Order of two Bloch levels at X in a tetragonal lattice with space group P4/mbm

A particle in the infinite continuum has H = −∇² + V, with

V = −1.5 C₁ − 0.3 C₂
C₁ = cos x cos y cos z
C₂ = sin 2x sin y cos z − sin x sin 2y cos z

The coordinates are the phases bᵢ·r of the cell's reciprocal basis, so ∇² = ∂x² + ∂y² + 0.25∂z², with energies in units of ħ²b₁²/2m. Reciprocal vectors G = (h, j, l) have integer entries, and |G|² = h² + j² + 0.25l².

At Bloch vector k = (1/2, 0, 0), sector A is even under (x, y, z) → (x, y, −z), and odd under (−x, −y, −z). Sector B is odd under (−x + π, y + π, −z) and (x, y, −z). Bound their lowest levels, E_A and E_B, and Δ = E_B − E_A.

Bounds are rounded outwards (lower ones down, upper ones up), and each term in a sum's upper bound is rounded up. Percentages, and bounds on Δ for this V, come from the printed numbers.

Term by term V ≥ −(1.5×1 + 0.3×2) = −2.1, and subdividing the cell proves V ≥ v = −1.51.

Sector A has symmetrized waves of kinetic energy 0.25, 0.5, 1.25, …, of which eleven are needed.

function | kinetic energy t | mean square
f₁ = sin(x/2) | 0.25 | 1/2
f₂ = sin(x/2 + y) cos z | 1.5 | 1/4
f₃ = sin(x/2 − y) cos z | 1.5 | 1/4
f₄ = sin(3x/2 + y) cos z | 3.5 | 1/4
f₅ = sin(3x/2 − y) cos z | 3.5 | 1/4
f₆ = sin(x/2 + 2y) cos z | 4.5 | 1/4
f₇ = sin(x/2 − 2y) cos z | 4.5 | 1/4
f₈ = sin(3x/2 + 2y) cos z | 6.5 | 1/4
f₉ = sin(3x/2 − 2y) cos z | 6.5 | 1/4
f₁₀ = sin(5x/2 + y) cos z | 7.5 | 1/4
f₁₁ = sin(5x/2 − y) cos z | 7.5 | 1/4

C₁f₁ = −(1/4) f₂ − (1/4) f₃ + (1/4) f₄ + (1/4) f₅
C₂f₁ = (1/4) f₄ − (1/4) f₅ − (1/4) f₆ + (1/4) f₇ + (1/4) f₈ − (1/4) f₉ − (1/4) f₁₀ + (1/4) f₁₁
Vf₁ = 0.375 f₂ + 0.375 f₃ − 0.45 f₄ − 0.3 f₅ + 0.075 f₆ − 0.075 f₇ − 0.075 f₈ + 0.075 f₉ + 0.075 f₁₀ − 0.075 f₁₁

So f₁ has energy θ = 0.25, and squared couplings (after normalization) w₂ = 0.375²/2 = 0.0703125, w₃ = 0.375²/2 = 0.0703125, w₄ = 0.45²/2 = 0.10125, w₅ = 0.3²/2 = 0.045, w₆ = 0.075²/2 = 0.0028125, w₇ = 0.075²/2 = 0.0028125, w₈ = 0.075²/2 = 0.0028125, w₉ = 0.075²/2 = 0.0028125, w₁₀ = 0.075²/2 = 0.0028125 and w₁₁ = 0.075²/2 = 0.0028125. W = V − v is nonnegative with mean 1.51 in f₁, so Cauchy–Schwarz gives W ≥ |Wf₁⟩⟨Wf₁|/⟨f₁, Wf₁⟩ (Aronszajn). This rank-one term lifts the lowest level of −∇² + v from −1.26 to at least E, for any E between that and the next level, −1.01, at which Σ w/(t + v − E) ≤ 1.51²/(E + 1.26) − 1.51. At E = −1.02 the left side is 0.140625/1.01 + 0.14625/3.01 + 0.005625/4.01 + 0.005625/6.01 + 0.005625/7.01 ≤ 0.140 + 0.049 + 0.002 + 0.001 + 0.001 = 0.193 and the right is at least 7.99, so E_A ≥ −1.02. V averages 0 in f₂, so f₁ + u f₂ has energy (0.25 + 0.375 u + 0.75 u²)/(1 + 0.5 u²), and u = −0.29 gives E_A ≤ 0.20.

Sector B starts at t = 0.5, 1.25, 1.5, …, of which eleven are needed.

function | t | mean square
g₁ = cos(x/2) sin z + sin(x/2) sin z | 0.5 | 1/2
g₂ = sin(x/2 + y) sin 2z − cos(x/2 − y) sin 2z | 2.25 | 1/2
g₃ = cos(x/2 + y) sin 2z − sin(x/2 − y) sin 2z | 2.25 | 1/2
g₄ = sin(3x/2 + y) sin 2z + cos(3x/2 − y) sin 2z | 4.25 | 1/2
g₅ = cos(3x/2 + y) sin 2z + sin(3x/2 − y) sin 2z | 4.25 | 1/2
g₆ = sin(x/2 + 2y) sin 2z + cos(x/2 − 2y) sin 2z | 5.25 | 1/2
g₇ = cos(x/2 + 2y) sin 2z + sin(x/2 − 2y) sin 2z | 5.25 | 1/2
g₈ = sin(3x/2 + 2y) sin 2z − cos(3x/2 − 2y) sin 2z | 7.25 | 1/2
g₉ = cos(3x/2 + 2y) sin 2z − sin(3x/2 − 2y) sin 2z | 7.25 | 1/2
g₁₀ = sin(5x/2 + y) sin 2z − cos(5x/2 − y) sin 2z | 8.25 | 1/2
g₁₁ = cos(5x/2 + y) sin 2z − sin(5x/2 − y) sin 2z | 8.25 | 1/2

C₁g₁ = −(1/8) g₂ + (1/8) g₃ + (1/8) g₄ + (1/8) g₅
C₂g₁ = (1/8) g₄ − (1/8) g₅ − (1/8) g₆ + (1/8) g₇ + (1/8) g₈ + (1/8) g₉ − (1/8) g₁₀ − (1/8) g₁₁
Vg₁ = 0.1875 g₂ − 0.1875 g₃ − 0.225 g₄ − 0.15 g₅ + 0.0375 g₆ − 0.0375 g₇ − 0.0375 g₈ − 0.0375 g₉ + 0.0375 g₁₀ + 0.0375 g₁₁

Here θ = 0.5, and w₂ = 0.1875² = 9/256, w₃ = 0.1875² = 9/256, w₄ = 0.225² = 0.050625, w₅ = 0.15² = 0.0225, w₆ = 0.0375² = 9/6400, w₇ = 0.0375² = 9/6400, w₈ = 0.0375² = 9/6400, w₉ = 0.0375² = 9/6400, w₁₀ = 0.0375² = 9/6400 and w₁₁ = 0.0375² = 9/6400. Now W has mean 1.51, and E = −0.27 lies between −1.01 and −0.26. The sum is 0.0703125/1.01 + 0.073125/3.01 + 0.0028125/4.01 + 0.0028125/6.01 + 0.0028125/7.01 ≤ 0.070 + 0.025 + 0.001 + 0.001 + 0.001 = 0.098, against 1.51²/0.74 − 1.51 ≥ 1.571, so E_B ≥ −0.27. V averages 0 in g₂, so g₁ + u g₂ has energy (0.5 + 0.375 u + 2.25 u²)/(1 + u²), and u = −0.11 gives E_B ≤ 0.49.

So far −0.47 ≤ Δ ≤ 1.51, which leaves the order open. Now let P project on a sector's n functions of least kinetic energy, listed above or not. Ritz's upper bound ignores the rest. Schur's lower bound keeps the couplings to them, but lowers V to −1.51 among them. Aronszajn's lowers W = V + 1.51 ≥ 0 to WP(PWP)⁻¹PW, and also bounds the second level, which Temple's inequality needs.

sector | n | Ritz (upper) | Schur | Aronszajn | Temple | (upper − best lower)/splitting | time
A | 1 | 0.25 | −1.02 | −1.02 | no bound | 357% | 2 ms
A | 5 | 0.25 | −0.34 | −0.24 | no bound | 138% | 3 ms
A | 12 | 0.136 | 0.044 | 0.053 | −3.235 | 23% | 4 ms
A | 27 | 0.0862 | 0.0790 | 0.0794 | −0.1586 | 1.9% | 8 ms
A | 62 | 0.08102 | 0.08060 | 0.08061 | 0.05531 | 0.12% | 18 ms
A | 143 | 0.080674 | 0.080659 | 0.080659 | 0.079205 | 0.0042% | 57 ms
A | 229 | 0.08066063 | 0.08066025 | 0.08066025 | 0.08060528 | 0.00011% | 0.1 s
B | 1 | 0.50 | −0.27 | −0.27 | no bound | 216% | 4 ms
B | 4 | 0.50 | 0.30 | 0.32 | −0.14 | 51% | 3 ms
B | 9 | 0.460 | 0.423 | 0.424 | 0.280 | 10% | 4 ms
B | 23 | 0.4381 | 0.4360 | 0.4361 | 0.4185 | 0.56% | 6 ms
B | 56 | 0.436558 | 0.436477 | 0.436477 | 0.435153 | 0.023% | 16 ms
B | 125 | 0.4364906 | 0.4364867 | 0.4364867 | 0.4363848 | 0.0011% | 46 ms

Hence 0.35582607 ≤ Δ ≤ 0.35583035, and A is lower. Among all the levels at this k (uncertified), E_A is shared by bands 1 and 2 and E_B is shared by bands 5 and 6.

First-order perturbation theory gives Δ = 0.25. Second order gives 0.25 − 0.140625/1.25 − 0.14625/3.25 − 0.005625/4.25 − 0.005625/6.25 − 0.005625/7.25 ≈ 0.08950 for A, which is provably too high, by about 2.5% of |Δ|. For B it gives 0.5 − 0.0703125/1.75 − 0.073125/3.75 − 0.0028125/4.75 − 0.0028125/6.75 − 0.0028125/7.75 ≈ 0.43895, which is provably too high, by about 0.69% of |Δ|.

By Hellmann–Feynman, ⟨C⟩ is a level's slope in that term's amplitude. Every term has mean 0 in f₁ and g₁. The means in the converged states are uncertified, and the last column is proved.

term | mean in state A | in state B | Δ without the term
C₁ | 0.23 | 0.09 | [0.252, 0.253]
C₂ | 0.03 | 0.01 | [0.353, 0.354]